How much charge puts SiH¹⁴⁺'s 1sσ level at −1250/9?

An electron in ℝ³ has H = −½Δ − λ(14/r_A + 1/r_B) in atomic units, with A and B fixed 0.3 apart. 1sσ is the lowest level with axial angular momentum 0. We enclose the coupling λ at which its energy is −1250/9.

Bounds are rounded outwards (lower ones down, upper ones up), and the denominator ⟨P·WP⟩ is rounded down. Gaps come from the printed bounds.

Put ξ = (r_A+r_B)/0.3, η = (r_B−r_A)/0.3 and ψ = e^(−2.5ξ)P(ξ,η). Times 2r_Ar_B, the equation becomes LP = λWP, with W = 4.5ξ + 3.9η ≥ 0.6 and
LP = −(ξ²−1)(P_ξξ − 5P_ξ) − 2ξ(P_ξ − 2.5P) − (1−η²)(P_ηη − 6.25P) + 2ηP_η.
L is symmetric for the weight e^(−5ξ), under which ξ and η are independent, with ⟨ξ⟩ = 6/5, ⟨ξ²⟩ = 37/25, ⟨η²⟩ = 1/3, ⟨η⁴⟩ = 1/5, ⟨η⁶⟩ = 1/7, ⟨η⁸⟩ = 1/9, ⟨η¹⁰⟩ = 1/11 and ⟨η¹²⟩ = 1/13.

λ is the lowest eigenvalue of this problem, and Temple's bound needs a floor ρ under the second. The values of 1/λ are the eigenvalues of the attraction relative to −½Δ + 1250/9. For one charge Z they are (3/50)Z times 1 (once), 1/2, 1/3, …, from hydrogen's levels at m = 0. By Weyl's inequality, the sum's second is at most A's second plus B's first. So 1/λ₂ ≤ (21/25)(1/2) + (3/50)(1), and ρ = 25/12 will do. Adding the two top ones already gives λ ≥ 10/9.

L acts as
L(1) = 6.25 + 5ξ − 6.25η²,
L(η) = 8.25η + 5ξη − 6.25η³,
L(η²) = −2 + 12.25η² + 5ξη² − 6.25η⁴,
L(η³) = −6η + 18.25η³ + 5ξη³ − 6.25η⁵,
L(η⁴) = −12η² + 26.25η⁴ + 5ξη⁴ − 6.25η⁶,
so P = 1 + 3η + 4η² + 3η³ + η⁴ has LP = −1.75 + 5ξ + 6.75η + 15ξη + 30.75η² + 20ξη² + 36η³ + 15ξη³ + 1.25η⁴ + 5ξη⁴ − 18.75η⁵ − 6.25η⁶ and WP = 4.5ξ + 3.9η + 13.5ξη + 11.7η² + 18ξη² + 15.6η³ + 13.5ξη³ + 11.7η⁴ + 4.5ξη⁴ + 3.9η⁵.
Then ⟨P·LP⟩/⟨P·WP⟩ ≈ 163.655/139.108, the mean, is between 1.1764 and 1.1765, so λ ≤ 1.1765. The residual f = LP − 1.18WP is
−1.75 − 0.31ξ + 2.148η − 0.93ξη + 16.944η² − 1.24ξη² + 17.592η³ − 0.93ξη³ − 12.556η⁴ − 0.31ξη⁴ − 23.352η⁵ − 6.25η⁶.
Averaged over η, f² is about 7.916 − 3.478ξ + 1.577ξ², and its exact coefficients give ⟨f²⟩ ≤ 6.08. The variance is at most ⟨f²/W⟩/⟨P·WP⟩, and W ≥ 0.6 puts that under 6.08/(0.6×139.108) ≤ 0.0729. Temple's bound, mean − variance/(ρ − mean), is λ ≥ 1.1764 − 0.0729/(25/12 − 1.1765) ≥ 1.096, still short of 10/9.

Goerisch's device recovers what W ≥ 0.6 wastes: for any polynomial w, ⟨f²/W⟩ ≤ 2⟨fw⟩ − ⟨Ww²⟩ + ⟨(f−Ww)²⟩/0.6. From 10.2 at w = 0, the best w of degrees (0,1) in ξ and η gives 9.68 (λ ≥ 1.0996), (1,2) gives 8.06 (λ ≥ 1.1125), (1,4) gives 1.10 (λ ≥ 1.1676), (2,6) gives 0.863 (λ ≥ 1.1695) and (4,8) gives 0.860 (λ ≥ 1.1695).

At w = 0, dropping any term but the 1 from 1 + 3η + 4η² + 3η³ + η⁴ leaves only λ ≤ 1.32 without 3η, only λ ≤ 1.38 without 4η², only λ ≤ 1.25 without 3η³ and [0.94, 1.19] without η⁴.

Lehmann's method maximizes Temple's bound over all P of given degrees in ξ and η, still with ρ = 25/12. The small w has the same degrees as P, and the large w, which the gap refers to, one more in ξ and two more in η. Each row raises whichever degree turns out to help more.
degrees | λ ≥ (small w) | λ ≥ (large w) | λ ≤ | gap/λ | time
(0,0) | none | none | 1.883 | – | 1 ms
(0,1) | none | 1.008 | 1.350 | 29% | 2 ms
(0,2) | 1.031 | 1.144 | 1.208 | 5.5% | 3 ms
(0,3) | 1.147 | 1.166 | 1.179 | 1.1% | 4 ms
(0,4) | 1.1681 | 1.1720 | 1.1740 | 0.17% | 5 ms
(0,5) | 1.17240 | 1.17338 | 1.17363 | 0.021% | 7 ms
(0,6) | 1.172898 | 1.173531 | 1.173603 | 0.0061% | 9 ms
(1,6) | 1.173529 | 1.173559 | 1.173572 | 0.0011% | 30 ms
(1,7) | 1.1735531 | 1.1735681 | 1.1735704 | 0.00020% | 40 ms

By scaling, charges 14 and 1 at the distance 0.3λ have the energy (−1250/9)/λ². By the virial theorem, distance times energy falls as they part, so SiH¹⁴⁺ at 0.3 has 1sσ above (−1250/9)/1.173568 ≥ −118.4.